The order of the levels of the smeared Cornell potential for bottomonium

In the continuum in three dimensions, H = −0.2∇² + V(r), in GeV and GeV⁻¹, for two quarks of mass 5, with V(r) = −0.6 erf(0.5r)/r + 0.18r. A level's label starts with its number of radial nodes plus one. In what order do the lowest levels come, and how short a proof does each step have?

Bounds are rounded outwards (lower ones down, upper ones up), and each staircase's heights away from the curve that it bounds, sometimes with an extra margin. Gaps between levels come from the printed numbers.

At a fixed energy ε, the reduced radial function obeys w″ = Qw, with Q = ℓ(ℓ + 1)/r² + 5(V − ε). By Sturm's theorem its zeros count the sector's levels below ε, and raising Q can only remove zeros. So a staircase above Q can prove that one level is below ε, and a staircase below Q that the next is above. The table lists consecutive levels from a validated integration, with the running number of states, not counting spin. It then gives the uncertified kinetic energy, the gap to the next level, between the middles of their intervals and relative to the lower one's kinetic energy, a separating ε, and the fewest steps found for the two staircases, with at most 60 each and round radii.

level | E between | states | ⟨T⟩ | gap | ε | steps
1s | 0.1563 and 0.1564 | 1 | 0.175 | 131% | 0.27 | 5 + 2
1p | 0.3855 and 0.3856 | 4 | 0.251 | 65% | 0.47 | 9 + 7
2s | 0.5477 and 0.5478 | 5 | 0.297 | 12% | 0.57 | 26 + 27
1d | 0.5838 and 0.5839 | 10 | 0.313 | 43% | 0.65 | 9 + 9
2p | 0.7192 and 0.7193 | 13 | 0.347 | 12% | 0.74 | 42 + 15
1f | 0.7603 and 0.7604 | 20 | 0.364 | 25% | 0.79 | 16 + 10
3s | 0.8527 and 0.8528 | 21 | 0.383 | 6.5% | – | none found
2d | 0.8776 and 0.8777 | 26 | 0.393 | 11% | 0.9 | 36 + 13
1g | 0.9205 and 0.9206 | 35 | 0.409 | – | – | –

Three of these pairs of staircases are written out below. On a step of height ±k², let a be k times its length. Then y = w′/w becomes k(y + k tanh a)/(k + y tanh a) for +k², and k(y − k tan a)/(k + y tan a) for −k². w starts at zero, and the last step adds a zero if it's entered with y < −k. A wall is an infinitely high step, which starts w at zero or ends the count. Each row gives the radius where a step ends, its height (proved in interval arithmetic), a, the new y and the zeros so far. The proof itself uses unrounded a and y.

For 1p < 0.47, Q = 2/r² − 2.35 + 0.9r − 3 erf(0.5r)/r, and a staircase above Q must give at least one zero:
r | height | a | y | zeros
0.42 | wall | – | ∞ | 0
0.78 | 7.7 | 0.9990 | 3.646 | 0
1.15 | 0.03 | 0.06409 | 1.558 | 0
2 | −1.31 | 0.9729 | −0.04083 | 0
2.4 | −0.98 | 0.3960 | −0.4627 | 0
2.85 | −0.54 | 0.3307 | −0.9121 | 0
3.5 | 0.12 | 0.2252 | −2.003 | 0
5.3 | 1.93 | 2.501 | 1.497 | 1
∞ | wall | – | – | 1

For 2s > 0.47, Q = −2.35 + 0.9r − 3 erf(0.5r)/r, and a staircase below Q must give at most one zero:
r | height | a | y | zeros
0.66 | −4.05 | 1.328 | 0.4980 | 0
2 | −3.39 | 2.467 | 2.513 | 1
2.5 | −1.82 | 0.6745 | 0.5762 | 1
3 | −1.21 | 0.5500 | −0.07438 | 1
3.5 | −0.62 | 0.3937 | −0.4179 | 1
4.3 | −0.05 | 0.1789 | −0.6922 | 1
∞ | 0.82 | – | k ≈ 0.9055 | 1

For 1d < 0.65, Q = 6/r² − 3.25 + 0.9r − 3 erf(0.5r)/r, and a staircase above Q must give at least one zero:
r | height | a | y | zeros
0.81 | wall | – | ∞ | 0
1.3 | 5.02 | 1.098 | 2.802 | 0
1.7 | −0.01 | 0.04000 | 1.319 | 0
2.75 | −1 | 1.050 | −0.1287 | 0
3.2 | −0.69 | 0.3738 | −0.4839 | 0
3.7 | −0.28 | 0.2646 | −0.8338 | 0
4.3 | 0.25 | 0.3000 | −1.338 | 0
5.7 | 1.54 | 1.737 | 12.63 | 1
∞ | wall | – | – | 1

For 2p > 0.65, Q = 2/r² − 3.25 + 0.9r − 3 erf(0.5r)/r, and a staircase below Q must give at most one zero:
r | height | a | y | zeros
0.5 | 3.54 | 0.9407 | 2.558 | 0
0.81 | −1.08 | 0.3222 | 1.214 | 0
2.7 | −2.44 | 2.952 | 1.778 | 1
3.2 | −1.6 | 0.6325 | 0.4191 | 1
3.6 | −1.1 | 0.4195 | −0.04132 | 1
4 | −0.69 | 0.3323 | −0.3337 | 1
4.5 | −0.28 | 0.2646 | −0.5753 | 1
5.4 | 0.23 | 0.4316 | −0.7425 | 1
∞ | 1.12 | – | k ≈ 1.058 | 1

For 1f < 0.79, Q = 12/r² − 3.95 + 0.9r − 3 erf(0.5r)/r, and a staircase above Q must give at least one zero:
r | height | a | y | zeros
0.86 | wall | – | ∞ | 0
1.25 | 11.456 | 1.320 | 3.905 | 0
1.5 | 3.36 | 0.4583 | 2.452 | 0
1.75 | 1.312 | 0.2864 | 1.735 | 0
1.95 | 0.2 | 0.08944 | 1.319 | 0
2.15 | −0.319 | 0.1130 | 0.9920 | 0
2.4 | −0.635 | 0.1992 | 0.6642 | 0
3.1 | −0.844 | 0.6431 | −0.01573 | 0
3.4 | −0.719 | 0.2544 | −0.2374 | 0
3.7 | −0.547 | 0.2219 | −0.4357 | 0
4 | −0.346 | 0.1765 | −0.6229 | 0
4.3 | −0.127 | 0.1069 | −0.8138 | 0
4.7 | 0.186 | 0.1725 | −1.092 | 0
5.4 | 0.767 | 0.6130 | −1.926 | 0
7.3 | 2.435 | 2.965 | 1.642 | 1
∞ | wall | – | – | 1

For 3s > 0.79, Q = −3.95 + 0.9r − 3 erf(0.5r)/r, and a staircase below Q must give at most two zeros:
r | height | a | y | zeros
0.56 | −5.65 | 1.331 | 0.5809 | 0
1.65 | −5.1 | 2.462 | 3.040 | 1
2.15 | −3.85 | 0.9811 | 0.03235 | 1
3.4 | −3.24 | 2.250 | 2.313 | 2
3.9 | −1.76 | 0.6633 | 0.5404 | 2
4.3 | −1.21 | 0.4400 | 0.01827 | 2
4.7 | −0.78 | 0.3533 | −0.3051 | 2
5.2 | −0.36 | 0.3000 | −0.5822 | 2
5.9 | 0.15 | 0.2711 | −0.7967 | 2
∞ | 0.85 | – | k ≈ 0.9220 | 2